Quantum Max Cut on a graph with 6 vertices and 6 edges

On 6 qubits, hᵢⱼ = (1 − SWAPᵢⱼ)/2 projects on a singlet. Bound the top eigenvalue λ of Σ hᵢⱼ over the 6 edges 1–2, 2–3, 2–5, 4–5, 4–6, 5–6.

Bounds are rounded outwards (lower ones down, upper ones up). Percentages come from the printed bounds, and the share of λ that the matching achieves is rounded down.

Any state's score bounds λ from below. A maximum cut, {1,3,5,6} | {2,4}, misses 5–6, and scores 5/2 as a product state. Singlets on the matching 2–5, 4–6 leave 1/4 on the other edges, and score 2 + 4/4 = 3.

From above, a star of d edges has Σh ≤ (d+1)/2, so the positive parts of 2⟨h⟩ − 1 form a fractional matching. Its dual, yᵢ + yⱼ ≥ 1 with y = 1 on {2} and 1/2 on {4,5,6} (0 elsewhere), gives λ ≤ (6 + 2.5)/2 = 4.25.

Squares of Hermitian operators are nonnegative, and expand by h² = h and {hᵢⱼ, hᵢₖ} = (hᵢⱼ + hᵢₖ − hⱼₖ)/2.
  (2 − (h₁₂ + h₂₃ + h₂₅))² = 4 − 2(h₁₂ + h₂₃ + h₂₅) − 0.5(h₁₃ + h₁₅ + h₃₅), weight 3
  (3 − 2(h₄₅ + h₄₆ + h₅₆))² = 9 − 6(h₄₅ + h₄₆ + h₅₆), weight 1
The weighted sum is ≥ 0, with constant 3×4 + 9 = 21. Dropping non-edges, each coefficient of −h should reach 6:
  1–2, 2–3: 3×2 = 6
  2–5: 3×2 = 6
  4–5, 5–6: 6
  4–6: 6
So λ ≤ 21/6 = 3.5.

An eigenstate of total spin 1 attains this, so λ = 3.5 exactly, and the stars are 21% off. At level k of a hierarchy, a semidefinite program finds the best sum of squares of degree-k polynomials in Paulis or swaps:
  Pauli level 1 (8 moments): λ ≤ 4.8751, 39% off
  swap level 1 (25 moments): λ ≤ 3.50001, <0.001% off

Total spin 3 scores 0. For each lower total spin S, the top eigenvalue, and its bound from swap level 1 with ⟨hS²⟩ = S(S+1)⟨h⟩ imposed:
  S = 2, irrep [5,1], dimension 6 − 1 = 5: x/2 ≈ 2.281, where x² − 5x + 2 = 0; bound 2.281
  S = 1, irrep [4,2], dimension 15 − 6 = 9: 3.5; bound 3.501
  S = 0, irrep [3,3], dimension 20 − 15 = 5: x/2 ≈ 3.414, where x² − 8x + 8 = 0; bound 3.415
Only S = 1 has a bound reaching λ.

By the printed squares alone, the matching achieves 3/3.5 ≥ 85.7% of λ.